Which operators carry a lower bound: some out-of-plane π electrons of Zn(CO)O with its C–O3 bond stretched to 1.85 Å

Zn(CO)O, bent to 120°, with its C–O3 bond stretched from 1.15 to 1.85 Å. We keep 4 electrons in 4 localized RHF/def2-SVP orbitals, and freeze the other 48. Filled in the mean field: 1 = p(O3), 2 = p(O4). Empty: 3 = p(C), 4 = p(Zn).

Let a_p and b_p remove an up and a down electron from orbital p, and E_pq = a_p†a_q + b_p†b_q. Then H = Σ h_pq E_pq + ½ Σ (pq|rs) (E_pq E_rs − δ_qr E_ps) is defined by these rounded integrals, with h_pq = h_qp and (pq|rs) = (qp|rs) = (rs|pq). Any others are set to zero. That can drop small repulsion integrals. With that and the rounding, this H is only a model of the active space. Energies are in millihartree.
h11 = −1468, h22 = −1357, h33 = −933, h44 = −667, h12 = 5, h13 = 86, h14 = 12, h23 = 11, h24 = 127, h34 = −107
(11|11) = 724, (11|22) = 118, (11|33) = 311, (11|44) = 144, (22|22) = 689, (22|33) = 180, (22|44) = 330, (33|33) = 604, (33|44) = 242, (44|44) = 352
(13|13) = 44, (23|23) = 5, (24|24) = 61, (34|34) = 5
(11|12) = −4, (11|13) = −112, (11|14) = −21, (11|23) = 14, (11|24) = 7, (22|12) = −6, (22|13) = 14, (22|14) = 6, (22|23) = −36, (22|24) = −140, (22|34) = 6, (33|12) = 6, (33|13) = 60, (33|14) = −5, (33|23) = 33, (33|24) = 14, (33|34) = −24, (44|13) = 21, (44|14) = 6, (44|23) = −6, (44|24) = 2, (44|34) = −2
(12|13) = 2, (12|24) = 2, (13|14) = 4, (13|23) = 4, (13|24) = 2, (13|34) = −5, (23|24) = 10, (23|34) = −2, (24|34) = −3

E₀ is the lowest energy of this finite-basis H for 4 electrons with total spin 0. ⟨H⟩ is linear in the moments γ_pq = ⟨E_pq⟩ and Γ(pq|rs) = ⟨E_pq E_rs⟩ − δ_qr γ_ps, the spin-free one- and two-electron reduced density matrices (RDMs). As H is real, we can take the state to be real, with γ_pq = γ_qp and Γ(pq|rs) = Γ(rs|pq) = Γ(qp|sr). Minimizing ⟨H⟩ over all values of the moments that meet a chosen set of necessary conditions is a semidefinite program, and gives a lower bound (the variational 2-RDM method, or bootstrap).

Our operators are the excitations E_pq, the triplet excitations M_pq = √6 b_p†a_q, the singlet pairs S_pq = b_q a_p + b_p a_q, the triplet pairs T_pq = √6 a_q a_p, the hole pairs S† and T†, and c_p = √2 a_p and c†. The square roots only clear fractions. Averaging a state over all directions of its spin leaves γ and Γ unchanged, so we always do so, for trial states too. Then γ and Γ determine the averages of our operators' products. Normal ordering gives
⟨E_pq†E_rs⟩ = δ_pr γ_qs + Γ(qp|rs)
⟨M_pq†M_rs⟩ = 3δ_pr γ_qs − Γ(qp|rs) − 2Γ(qs|rp)
⟨S_pq†S_rs⟩ = Γ(pr|qs) + Γ(ps|qr)
For holes, add 2δ_pq w_rs + 2δ_rs w_pq − δ_ps w_rq − δ_rq w_ps to each Γ(pq|rs), where w = δ − γ.

The N-representability conditions that we impose are:
- Sum rules, two for the number of electrons and one for the total spin: R = Σ γ_pp − 4, R_pq = Σ_r Γ(pq|rr) − 3γ_pq and V_pq = Σ_r Γ(pr|rq) are zero.
- Box bounds: 0 ≤ γ_pp ≤ 2, 0 ≤ Γ(pp|qq) ≤ 4, and any other γ is within ±1 and Γ within ±2.
- ⟨A†A⟩ ≥ 0 for each single operator A above.
- The square O†O has ⟨O†O⟩ ≥ 0 for every real combination O of the operators in a chosen basis, so that their moment matrix ⟨A†B⟩ is positive semidefinite. It has a block for each type of operator, and the constant 1 counts as type E. Complete blocks give the P (S, T), Q (S†, T†) and G (E, M) conditions.

This H is small enough to diagonalize, so we do that first. To make a trial state, we take the main kets of the exact lowest state, and optimize and round their amplitudes. This trial state, which we don't normalize, gives an upper bound. In its kets, pq creates the singlet pair a_p†b_q† + a_q†b_p†, and pp creates a_p†b_p†.
ψ = 1000|11 22⟩ − 62|11 44⟩ − 45|22 33⟩ + 22|11 24⟩ + 21|13 22⟩ − 20|11 34⟩ + 18|11 23⟩ − 9|11 33⟩ + 9|12 33⟩ − 8|22 34⟩ − 3|13 24⟩ + 3|14 22⟩ + 2|12 34⟩ + 2|33 44⟩
Its energy is U ≈ −3771.197, and its correlation energy, counted from its first ket, is 6.2. The orbitals hold 1.99, 1.99, 0.01 and 0.01 electrons. By the gap we mean U minus the lower bound, and by a gain or loss a rise or fall of the lower bound. We also use E₀ to judge our progress and decide when to stop.

We start with all 73 operators in the basis. The bound is then −3771.214, and the gap is 0.017. Adding the T1 and T2 conditions as well, ⟨O†O + OO†⟩ ≥ 0 for every cubic O, would leave 0.009. The question is which of our operators the bound needs, if we let the gap grow to a limit of about 1.3. Choices are made before rounding, and ties or very near ties are broken arbitrarily. Gains, losses and computed bounds follow from the rounded gaps, so a very small gain or loss shows as zero. Moments, matrix entries, weights and other diagnostics are each rounded from unrounded values, so they can disagree in the last digits, or show as zero when small. Numbers are computed in floating point unless they are called proved. Proved bounds are rounded outwards, and the windows between them come from the printed numbers, as do percentages. By the minimizer we mean the optimal moments, taken near their analytic centre if they aren't unique.

Leaving aside the smallest blocks:
block | operators | gap without it | gap with no other block
E | 17 | 0.245 | 47.1
M | 16 | 0.034 | 236.3
S | 10 | 0.116 | 534
S† | 10 | 3.70 | 421
T | 6 | 0.017 | 2805
T† | 6 | 0.017 | 2805

The dual solution is a certificate: it writes ⟨H⟩ as the bound plus nonnegative terms, such as weighted squares. A term's slack is its value in ψ, so the slacks add up to the gap and show where the bound, or ψ, falls short. In a tight certificate, an operator's square can therefore have a large weight only if the operator nearly annihilates ψ. A certificate's split into squares isn't unique, so squares that we quote in different places can come from different splits.

These are some of the certificate's main squares:
weight | operator | slack
184 | E24 − 0.16 E22 − 0.15 E23 + 0.28 + … | 0.003
146 | S22† − 0.41 S24† − 0.12 S23† + 0.05 S44† + … | 0.003
136 | S11† − 0.38 S13† − 0.06 S14† + 0.04 S33† + … | 0.0005
101 | E13 − 0.19 E22 − 0.15 E44 + 0.33 + … | 0.002
79 | S33 + 0.34 S13 − 0.25 S34 − 0.06 S14 + … | 0.002
78 | E44 + 0.96 E22 − 0.35 E23 − 1.91 + … | 0.001
34 | S44 − 0.41 S34 + 0.28 S24 + 0.05 S22 + … | 0.0002
19 | M44 + 0.98 M22 − 0.82 M13 + 0.25 M34 + … | 0.001
3.4 | M24 − 0.89 M13 + 0.6 M33 − 0.21 M23 + … | 0.0002
Since E24 takes an electron from the nearly empty p(Zn), it nearly annihilates ψ, and its square averages to only 0.010 there.
To see why S22† and S44† go together, note that S22†|11 44⟩ = S44†|11 22⟩. These kets have amplitudes −62 and 1000 in ψ, so they cancel in S22† + 0.062 S44†. Its square averages to 0.0035 in ψ, against 0.019 for S22† alone.
Note that S11†|22 33⟩ = S33†|11 22⟩. These kets have amplitudes −45 and 1000 in ψ, so they cancel in S11† + 0.045 S33†. Its square averages to 0.00052 in ψ, against 0.0085 for S11† alone.

We first remove the whole of blocks T, T†, c and c†, which leaves a gap of 0.022. We then try removing each operator in turn, and drop E11, E21, M11, M21, S14, S23 and S12†, which add little. That leaves a gap of 0.025. From here we remove one operator at a time. Removing an operator is like adding an infinite ε to its diagonal entry in the moment matrix. As ε grows, the bound falls at the rate Z, the operator's diagonal entry in the certificate's Gram matrix. But Z shrinks as other operators take over, at first over the range r = −Z/(dZ/dε). So Zr is a rough guide to the loss. It is usually too low, and far too low if the others can't take over fully. One extra solve gives Z and r for every operator, from the interior-point solver's Hessian on the central path at a barrier weight of gap/200. The first time, we try every removal by solving again. After that we try the four with the least Zr, five at random, and those that lost least when last tried. We take the one that loses least, and the tables show it with a random sample of the others that we tried.

Next we remove these, with the gap after each: S34 → 0.027; S13 → 0.029; S14† → 0.031; S12 → 0.033.

With 42 operators left, the gap is 0.033. We try 9 removals, and show 8.
operator | Z | r | Zr | loss
E12 | 4.1 | 0.0064 | 0.026 | 0.051
E34 | 22 | 0.0073 | 0.16 | 0.216
E41 | 0.0054 | 1.0 | 0.005 | 0.011
E43 | 5.4 | 0.0042 | 0.023 | 0.046
M42 | 0.0093 | 0.054 | 0.001 | 0.004
S11 | 0.0034 | 0.35 | 0.001 | 0.003
S22 | 0.25 | 0.23 | 0.058 | 0.066
S33 | 1.6 | 0.00079 | 0.001 | 0.006
We remove S11, which takes a singlet pair from p(O3).
The new minimizer has Γ(23|43) = −0.0009 (−0.0004 in ψ; coefficient −4 in ⟨H⟩, counting every term with this moment). For A = S33, B = S24 and C = S11,
⟨A†A⟩ = 2Γ(33|33) = 0.00894
⟨A†B⟩ = 2Γ(23|43) = −0.00186, ⟨B†B⟩ = Γ(22|44) + Γ(24|42) = 0.0022
⟨A†C⟩ = 2Γ(13|13) = −0.1783, ⟨B†C⟩ = 2Γ(12|14) = 0.001, ⟨C†C⟩ = 2Γ(11|11) = 3.99
So O = A + 0.7B + 0.04C has ⟨O†O⟩ = −0.00041, against 0.00094 in ψ.

With 41 operators left, the gap is 0.036. We try 8 removals, and show 6.
operator | Z | r | Zr | loss
E41 | 0.0052 | 1.0 | 0.005 | 0.011
M32 | 0.0042 | 0.90 | 0.004 | 0.020
M33 | 25 | 0.00079 | 0.020 | 0.051
M42 | 0.012 | 0.048 | 0.001 | 0.004
S33 | 0.12 | 0.011 | 0.001 | 0.004
S22† | 121 | 0.0030 | 0.36 | 0.771
We remove S33, which takes a singlet pair from p(C).
The new minimizer has Γ(34|34) = 0.00081 (0.00111 in ψ; coefficient 5 in ⟨H⟩) and Γ(24|24) = −0.1241 (−0.1230 in ψ; coefficient 61 in ⟨H⟩). For A = S44, B = S24, C = S33 and D = S22,
⟨A†A⟩ = 2Γ(44|44) = 0.01554
⟨A†B⟩ = 2Γ(24|44) = −0.00558, ⟨B†B⟩ = Γ(22|44) + Γ(24|42) = 0.00222
⟨A†C⟩ = 2Γ(34|34) = 0.00161, ⟨B†C⟩ = 2Γ(23|43) = −0.00196, ⟨C†C⟩ = 2Γ(33|33) = 0.0088
⟨A†D⟩ = 2Γ(24|24) = −0.2483, ⟨B†D⟩ = 2Γ(22|24) = 0.0882, ⟨C†D⟩ = 2Γ(23|23) = −0.0440, ⟨D†D⟩ = 2Γ(22|22) = 3.973
So O = A + 0.5B + 0.2C + 0.05D has ⟨O†O⟩ = −0.00025, against 0.00040 in ψ.

With 40 operators left, the gap is 0.040. We try 10 removals, and show 7.
operator | Z | r | Zr | loss
E12 | 4.4 | 0.0062 | 0.027 | 0.048
E41 | 0.0051 | 1.0 | 0.005 | 0.011
M22 | 41 | 0.0012 | 0.049 | 0.052
M32 | 0.0044 | 1.2 | 0.005 | 0.020
M42 | 0.012 | 0.084 | 0.001 | 0.004
M44 | 92 | 0.0013 | 0.12 | 0.077
S34† | 0.15 | 0.80 | 0.12 | 0.308
We remove M42, which moves an electron from p(O4) to p(Zn) and flips its spin.
The new minimizer has Γ(12|44) = −0.0013 (−0.0005 in ψ; coefficient 0 in ⟨H⟩). For A = M24, B = M14, C = M42 and D = M32,
⟨A†A⟩ = 3γ44 − 2Γ(22|44) − Γ(24|42) = 0.02604
⟨A†B⟩ = −2Γ(12|44) − Γ(14|42) = 0.00213, ⟨B†B⟩ = 3γ44 − 2Γ(11|44) − Γ(14|41) = 0.00100
⟨A†C⟩ = −3Γ(24|24) = 0.3722, ⟨B†C⟩ = −3Γ(14|24) = 0.0025, ⟨C†C⟩ = 3γ22 − 2Γ(22|44) − Γ(24|42) = 5.96
⟨A†D⟩ = −3Γ(23|24) = 0.116, ⟨B†D⟩ = −2Γ(13|24) − Γ(14|23) = 0.036, ⟨C†D⟩ = −2Γ(22|34) − Γ(23|42) = −0.01, ⟨D†D⟩ = 3γ22 − 2Γ(22|33) − Γ(23|32) = 5.95
So O = A − 0.9B − 0.06C − 0.01D has ⟨O†O⟩ = −0.0010, against 0.00040 in ψ.

Next we remove E41, which leaves a gap of 0.055.

With 38 operators left, the gap is 0.055. We try 10 removals, and show 7.
operator | Z | r | Zr | loss
E22 | 176 | 0.0045 | 0.79 | 0.921
M12 | 1.6 | 0.021 | 0.034 | 0.046
M32 | 0.0032 | 2.6 | 0.008 | 0.019
M34 | 5.0 | 0.044 | 0.22 | 0.160
S24 | 7.7 | 0.00080 | 0.006 | 0.014
S11† | 145 | 0.0017 | 0.25 | 0.366
S23† | 1.1 | 0.0060 | 0.007 | 0.041
We remove S24, which takes a singlet pair from p(O4) and p(Zn).
The new minimizer has Γ(24|44) = −0.00303 (−0.00270 in ψ; coefficient 4 in ⟨H⟩). For A = S44, B = S24 and C = S22,
⟨A†A⟩ = 2Γ(44|44) = 0.01548
⟨A†B⟩ = 2Γ(24|44) = −0.00605, ⟨B†B⟩ = Γ(22|44) + Γ(24|42) = 0.0022
⟨A†C⟩ = 2Γ(24|24) = −0.248, ⟨B†C⟩ = 2Γ(22|24) = 0.088, ⟨C†C⟩ = 2Γ(22|22) = 3.97
So O = A + 0.8B + 0.04C has ⟨O†O⟩ = −0.00065, against 0.00021 in ψ.

With 37 operators left, the gap is 0.069. We try 10 removals, and show 8.
operator | Z | r | Zr | loss
E33 | 1.6 | 0.0060 | 0.010 | 0.021
E34 | 16 | 0.014 | 0.22 | 0.288
M23 | 11 | 0.0022 | 0.024 | 0.099
M32 | 0.0031 | 2.7 | 0.008 | 0.017
M34 | 4.5 | 0.044 | 0.20 | 0.156
M41 | 0.0054 | 2.9 | 0.016 | 0.033
S11† | 150 | 0.0019 | 0.29 | 0.394
S23† | 1.4 | 0.0068 | 0.010 | 0.043
We remove M32, which moves an electron from p(O4) to p(C) and flips its spin.
The new minimizer has Γ(11|33) = 0.0055 (0.0045 in ψ). For A = M13, B = M31, C = M32 and D = M41,
⟨A†A⟩ = 3γ33 − 2Γ(11|33) − Γ(13|31) = 0.01288
⟨A†B⟩ = −3Γ(13|13) = 0.2686, ⟨B†B⟩ = 3γ11 − 2Γ(11|33) − Γ(13|31) = 5.97
⟨A†C⟩ = −3Γ(13|23) = 0.070, ⟨B†C⟩ = 3γ12 − 2Γ(12|33) − Γ(13|32) = −0.01, ⟨C†C⟩ = 3γ22 − 2Γ(22|33) − Γ(23|32) = 5.95
⟨A†D⟩ = −3Γ(13|14) = 0.045, ⟨B†D⟩ = −2Γ(11|34) − Γ(13|41) = −0.01, ⟨C†D⟩ = −2Γ(12|34) − Γ(14|32) = 0.00, ⟨D†D⟩ = 3γ11 − 2Γ(11|44) − Γ(14|41) = 5.96
So O = A − 0.045B − 0.01C − 0.01D has ⟨O†O⟩ = −0.00033, against 0.000071 in ψ.

With 36 operators left, the gap is 0.086. We try 8 removals, and show 6.
operator | Z | r | Zr | loss
E33 | 1.6 | 0.0063 | 0.010 | 0.023
E44 | 178 | 0.0037 | 0.66 | 1.074
M41 | 0.0059 | 3.2 | 0.019 | 0.038
M43 | 3.7 | 0.031 | 0.11 | 0.180
S23† | 0.82 | 0.010 | 0.008 | 0.038
S33† | 0.25 | 1.1 | 0.28 | 0.846
We remove E33, which counts the electrons in p(C).

With 35 operators left, the gap is 0.109. We try 14 removals, and show 7.
operator | Z | r | Zr | loss
E13 | 62 | 0.0024 | 0.15 | 0.165
E23 | 14 | 0.0076 | 0.11 | 0.276
E43 | 5.7 | 0.015 | 0.086 | 0.190
M14 | 12 | 0.0035 | 0.042 | 0.184
M41 | 0.0057 | 3.4 | 0.019 | 0.038
S13† | 13 | 0.00089 | 0.012 | 0.046
S23† | 1.3 | 0.010 | 0.013 | 0.050
We remove M41, which moves an electron from p(O3) to p(Zn) and flips its spin.
The new minimizer has Γ(11|33) = 0.0061 (0.0045 in ψ). For A = M13, B = M14, C = M31 and D = M41,
⟨A†A⟩ = 3γ33 − 2Γ(11|33) − Γ(13|31) = 0.01287
⟨A†B⟩ = 3γ34 − 2Γ(11|34) − Γ(13|41) = 0.00330, ⟨B†B⟩ = 3γ44 − 2Γ(11|44) − Γ(14|41) = 0.0026
⟨A†C⟩ = −3Γ(13|13) = 0.2713, ⟨B†C⟩ = −3Γ(13|14) = 0.0567, ⟨C†C⟩ = 3γ11 − 2Γ(11|33) − Γ(13|31) = 5.97
⟨A†D⟩ = −3Γ(13|14) = 0.0567, ⟨B†D⟩ = −3Γ(14|14) = 0.000, ⟨C†D⟩ = −2Γ(11|34) − Γ(13|41) = −0.01, ⟨D†D⟩ = 3γ11 − 2Γ(11|44) − Γ(14|41) = 5.96
So O = A − 0.3B − 0.04C − 0.01D has ⟨O†O⟩ = −0.00021, against 0.00043 in ψ.

With 34 operators left, the gap is 0.147. We try 14 removals, and show 7.
operator | Z | r | Zr | loss
E13 | 62 | 0.0033 | 0.20 | 0.188
M22 | 45 | 0.0043 | 0.19 | 0.171
M23 | 18 | 0.0064 | 0.12 | 0.292
M33 | 35 | 0.0030 | 0.11 | 0.183
M44 | 83 | 0.0062 | 0.51 | 0.244
S13† | 10 | 0.0015 | 0.015 | 0.051
S23† | 1.4 | 0.012 | 0.017 | 0.054
We remove S13†, which puts a singlet pair into p(O3) and p(C). That makes the constant matter more: its loss rises from 1.349 to 28.40.
The new minimizer has Γ(12|32) = 0.0014 (0.0005 in ψ; coefficient 0 in ⟨H⟩). For A = S22†, B = S13†, C = S44† and D = S34†,
⟨A†A⟩ = 4 − 4γ22 + 2Γ(22|22) = 0.0196
⟨A†B⟩ = 2Γ(12|32) = 0.0028, ⟨B†B⟩ = 2 − γ11 − γ33 + Γ(11|33) + Γ(13|31) = 0.0028
⟨A†C⟩ = 2Γ(24|24) = −0.249, ⟨B†C⟩ = 2Γ(14|34) = −0.002, ⟨C†C⟩ = 4 − 4γ44 + 2Γ(44|44) = 3.97
⟨A†D⟩ = 2Γ(23|24) = −0.079, ⟨B†D⟩ = −γ14 + Γ(13|34) + Γ(14|33) = 0.008, ⟨C†D⟩ = −2γ34 + 2Γ(34|44) = −0.01, ⟨D†D⟩ = 2 − γ33 − γ44 + Γ(33|44) + Γ(34|43) = 1.99
So O = A − 0.7B + 0.06C + 0.04D has ⟨O†O⟩ = −0.0020, against 0.00033 in ψ.

Next we remove S23†, which leaves a gap of 0.286.

With 32 operators left, the gap is 0.286. We try 16 removals, and show 8.
operator | Z | r | Zr | loss
E24 | 95 | 0.0070 | 0.67 | 0.794
E31 | 0.16 | 1.2 | 0.19 | 0.424
E32 | 0.062 | 1.1 | 0.068 | 0.127
E42 | 0.39 | 0.76 | 0.30 | 0.582
E43 | 8.4 | 0.017 | 0.14 | 0.327
M22 | 35 | 0.012 | 0.42 | 30.1
M43 | 5.9 | 0.055 | 0.32 | 0.557
S11† | 131 | 0.018 | 2.4 | 1.908
We remove E32, which moves an electron from p(O4) to p(C).
The new minimizer has Γ(12|41) = −0.044 (−0.040 in ψ; coefficient 0 in ⟨H⟩) and Γ(14|23) = −0.032 (0.002 in ψ; coefficient 0 in ⟨H⟩). For A = E14, B = E12, C = E32 and D = E31,
⟨A†A⟩ = γ44 + Γ(14|41) = 0.00203
⟨A†B⟩ = γ24 + Γ(12|41) = −0.00300, ⟨B†B⟩ = γ22 + Γ(12|21) = 0.0088
⟨A†C⟩ = Γ(14|23) = −0.0319, ⟨B†C⟩ = Γ(12|23) = −0.042, ⟨C†C⟩ = γ22 + Γ(23|32) = 1.98
⟨A†D⟩ = Γ(13|14) = −0.019, ⟨B†D⟩ = Γ(12|13) = −0.027, ⟨C†D⟩ = γ12 + Γ(13|32) = 0.00, ⟨D†D⟩ = γ11 + Γ(13|31) = 1.99
So O = A + 0.5B + 0.03C + 0.02D has ⟨O†O⟩ = −0.00067, against 0.0025 in ψ.

With 31 operators left, the gap is 0.413. We try 12 removals, and show 7.
operator | Z | r | Zr | loss
1 | 646 | 0.012 | 7.8 | 38.1
E23 | 19 | 0.046 | 0.87 | 0.894
E24 | 82 | 0.0074 | 0.61 | 0.812
M14 | 8.2 | 0.0084 | 0.069 | 0.251
M24 | 5.8 | 0.029 | 0.17 | 0.232
M33 | 52 | 0.036 | 1.9 | 688
S44 | 77 | 0.016 | 1.2 | 0.541
We remove M24, which moves an electron from p(Zn) to p(O4) and flips its spin. That makes E24 matter more: its loss rises from 0.812 to 9.47.

With 30 operators left, the gap is 0.645. We try 11 removals, and show 7.
operator | Z | r | Zr | loss
E12 | 14 | 0.026 | 0.36 | 8.33
E13 | 36 | 0.013 | 0.47 | 0.435
E44 | 193 | 0.024 | 4.6 | 66.6
M12 | 2.2 | 0.033 | 0.073 | 0.481
M14 | 7.1 | 0.0090 | 0.064 | 0.370
M43 | 5.9 | 0.066 | 0.39 | 0.681
S22 | 0.31 | 1.5 | 0.47 | 0.545
We remove M14, which moves an electron from p(Zn) to p(O3) and flips its spin. That makes E44 matter more: its loss rises from 66.6 to 214.3.

Every removal that we try now would take the gap past our limit, so we stop. A check of all the removals shows that the cheapest, of M12, would raise it to 1.437. We end with these 29 operators, for which the bound is −3772.212 and the gap is 1.015:
Block E: all but E11, E21, E32, E33 and E41
Block M: all but M11, M14, M21, M24, M32, M41 and M42
Block S: S22, S44
Block S†: all but S12†, S13†, S14† and S23†

Losses don't add. Two operators that can stand in for each other lose more together than the sum, and two that need each other lose less. We try a random 40 of the 271 pairs that share an orbital or a block. These are the three that lose most relative to the sum, the two that lose least, and two more at random:
A | B | without A | without B | without both
1 | E22 | 131.2 | 196.6 | 209.3
E14 | M43 | 120.5 | 53.5 | 160.0
E22 | E23 | 196.6 | 1.163 | 232.1
E23 | M31 | 1.163 | 2.02 | 17.87
E23 | S22 | 1.163 | 0.521 | 1.868
E31 | E42 | 0.500 | 0.793 | 8.83
E42 | S34† | 0.793 | 6.21 | 41.2

For comparison, a greedy search upwards from an empty basis picks these, with the gap after each: M22 and M24 → 2428; S11† and S13† → 1672; M23 → 1394; S33† → 1235; S14† → 1079; M42 → 943; M34 → 828; M33 → 726; M43 → 576; M13 → 439; M32 → 343; M21 → 261.1; M41 → 191.2; M11 → 102.5; M14 → 69.3; M12 → 30.2; S22† and S24† → 7.59; S44† → 4.12; S34† → 2.989; S22 and S44 → 1.818; M31 → 1.148; S23† → 1.020; S11, S13 and S33 → 0.723.

For a proof in whole numbers, we take the conditions that we chose, and leave out operators or split blocks wherever that loses little. We then search for whole numbers near their sum-of-squares certificate for 100⟨H⟩, by lattice reduction and simulated annealing, having found nothing good enough for 20⟨H⟩ or 40⟨H⟩. Each Gram matrix Z below is given by its lower triangle. It is positive semidefinite, since in Gaussian elimination every pivot is positive, and so Σ Z_AB ⟨A†B⟩ ≥ 0.

1: 53138
E44: −33050 21397
E22: −26731 16521 13463
E24: 946 1275 −818 9771
E14: −5567 2700 2860 −187 7241
E13: −1253 1882 527 85 −1284 2649
E34: −9988 6125 5027 −347 1504 237 2043
E43: 7744 −5490 −3834 −257 0 −1533 −1363 1912
E23: 5506 −3154 −2808 502 158 458 −919 544 961
E12: 1679 −883 −878 200 1094 559 −50 79 669 847
E42: 193 19 −122 676 0 34 −43 −12 64 40 48
E31: 112 28 −69 166 36 176 −7 −74 88 95 15 19
Pivots: 53138, 841, 3.0, 1533, 5490, 29, 60, 8.2, 26, 2.4, 0.04, 0.05

M13: 7238
M33: −5875 5667
M44: −3398 3324 5540
M23: 107 −49 32 3431
M22: −4111 3854 2232 1315 3171
M43: −878 1147 −925 −350 627 1075
M34: 212 223 1782 −279 −34 −533 959
M12: 704 −421 −490 223 −226 79 −50 136
M31: −218 142 103 −104 64 9 −2 −35 11
Pivots: 7238, 898, 3588, 3427, 2.9, 2.0, 2.2, 9.2, 0.02

S44: 6536
S22: 450 31
Pivots: 6536, 0.02

S11†: 14355
S22†: 0 13283
S24†: 0 −6333 3045
S44†: 0 737 −350 41
S33†: 685 125 −59 7 34
S34†: 182 468 −222 26 13 19
Pivots: 14355, 13283, 26, 0.03, 0.09, 0.04

Sum rules: −51765 R + 12548 R11 + 786 R12 − 6210 R13 − 4520 R14 − 475 R22 + 5616 R23 + 1400 R24 + 33045 R33 + 1852 R44 − 5058 V11 − 1586 V12 − 16188 V13 + 320 V14 + 4347 V22 + 690 V23 − 2188 V24 + 14039 V33 + 3368 V34 − 2183 V44
Subtract the averages of all these from 100⟨H⟩. For example, these coefficients of 100⟨H⟩ split as follows:
γ13: 17200 = −2282 (E) + 852 (M) + 18630 (sum rules)
γ24: 25400 = 2868 (E) + 26732 (S†) − 4200 (sum rules)
Γ(11|13): −22400 = −22398 (sum rules) − 2 (remainder)
Γ(13|13): 4400 = 352 (E) + 1308 (M) + 2740 (S†)
Γ(22|23): −7200 = −5616 (E) − 7890 (M) + 6306 (sum rules)
Γ(22|24): −28000 = −1880 (E) − 25332 (S†) − 788 (sum rules)
Γ(24|24): 6100 = 1352 (E) + 1800 (S) + 2948 (S†)
The remainder is −377178 − 23γ11 − 2Γ(11|13) − Γ(11|22) + 5Γ(11|33) + 49Γ(33|33), which by the box bounds is at least −377232.
So E₀ ≥ −377232/100. The computed bound was −3772.212, so this shorter proof gives up 0.108.

With the trial state, we have proved −3772.320 ≤ E₀ ≤ −3771.197, a window of 1.123, or 18% of ψ's correlation energy. Our earlier diagonalization gave E₀ ≈ −3771.206, so the lower bound is off by 1.114 and the upper by 0.009.